Lowest level of an undecomino with free and hard walls

· A B ·
C D E F
G H I J
K · · ·

In the union of these 11 unit squares, a particle has the energy ∫|∇ψ|² + ∮αψ², so that ∂ψ/∂n + αψ = 0 on the boundary. Here α = ∞ (hard, ψ = 0) along the bottom of K, the top of C and the top of F; and α = 0 (free, or Neumann) on every other wall. Bound the lowest eigenvalue λ, in the continuum. How does λ respond to a change of one wall?

Bounds are rounded outwards (lower ones down, upper ones up). Gaps come from the printed bounds.

Along a straight run of squares, the energy per unit probability is at least the lowest level of an interval with the same length and end coefficients.

direction | runs | length | α at the ends | level ≥
along x | AB | 2 | 0, 0 | 0
along x | CDEF, GHIJ | 4 | 0, 0 | 0
along x | K | 1 | 0, 0 | 0
along y | ADH, BEI | 3 | 0, 0 | 0
along y | CGK | 3 | ∞, ∞ | 1.096
along y | FJ | 2 | 0, ∞ | 0.616

No square's two runs are cheaper than A's, so slicing gives only λ ≥ 0.

From above, try a piecewise bilinear ψ with these corner values:

 ·  7  5  7  ·
 0  0  9  0  0
 8 10 13 15 14
 8 10 17 19 20
 0  0  ·  ·  ·

Summed over A to K, ∫|∇ψ|² = (208 + 208 + 496 + 546 + 736 + 1264 + 24 + 190 + 120 + 154 + 496)/6 = 2221/3 and ∫ψ² = (1066 + 1066 + 976 + 2568 + 3418 + 2524 + 2928 + 5716 + 9276 + 10480 + 976)/36 = 20497/18. So λ ≤ 13326/20497 ≤ 0.6502.

Hersch's method gives each shared edge its own number p, and adds p∫ψ² over that edge to the energy on one side and −p∫ψ² on the other, which changes nothing in total. Each square then separates into intervals with these Robin coefficients at their ends (α at walls), and λ is at least the lowest square's level. The table gives each interval's two coefficients and its ground state, with rounded constants and coordinates measured within the square, and adds up the exact levels, each rounded down.

square | x ends: ground state | y ends: ground state | level ≥
A | (0, 0): 1 | (0.3, 0): cos(0.522(1−y)) | 0.272
B | (0, 0): 1 | (0.3, 0): cos(0.522(1−y)) | 0.272
C | (0, −1.1): cosh(1.28x) | (−0.2, ∞): sin(1.43(1−y)) | −1.647 + 2.050 = 0.403
D | (1.1, −0.1): cos(0.812x − 0.93) | (0, −0.3): cosh(0.577y) | 0.659 − 0.333 = 0.326
E | (0.1, 0.9): cos(0.898x − 0.11) | (−0.2, −0.3): cosh(0.724y − 0.28) | 0.805 − 0.525 = 0.280
F | (−0.9, 0): cosh(1.12(1−x)) | (−0.4, ∞): sin(1.26(1−y)) | −1.247 + 1.598 = 0.351
G | (0, −0.5): cosh(0.772x) | (0.9, 0.2): cos(0.959y − 0.75) | −0.596 + 0.919 = 0.323
H | (0.5, −0.1): cos(0.555x − 0.73) | (0, 0): 1 | 0.308
I | (0.1, 0): cos(0.311(1−x)) | (0, 0.2): cos(0.433y) | 0.096 + 0.187 = 0.283
J | (0, 0): 1 | (0, 0.4): cos(0.593y) | 0.351
K | (0, 0): 1 | (∞, −0.9): sin(0.542y) | 0.294

Hence λ ≥ 0.272, set by A and B. Subdividing tightens this. Each row below uses the optimal p on its grid for the lower bound, and Rayleigh–Ritz with piecewise biquadratic functions for the upper one. Graded parts grow as 1:3:5:… from both ends.

parts per side | numbers p | functions | lower | upper | gap/upper | time
1 | 14 | 52 | 0.302 | 0.529 | 43% | 5 ms
2 equal | 72 | 194 | 0.351 | 0.502 | 30% | 10 ms
4 graded | 320 | 742 | 0.404 | 0.473 | 15% | 20 ms
8 graded | 1344 | 2894 | 0.431 | 0.461 | 6.5% | 90 ms
16 graded | 5504 | 11422 | 0.444 | 0.457 | 2.8% | 0.6 s

With a single wall changed, the same two methods give these enclosures of λ, for seven of the ten walls.

wall | α | lower | upper
top of C | ∞ → 0 | 0.2251 | 0.2319
top of F | ∞ → 0 | 0.1630 | 0.1680
bottom of K | ∞ → 0 | 0.3020 | 0.3108
right of FJ | 0 → ∞ | 0.574 | 0.599
bottom of HIJ | 0 → ∞ | 0.787 | 0.825
top of AB | 0 → ∞ | 0.5841 | 0.5899
left of CGK | 0 → ∞ | 0.502 | 0.522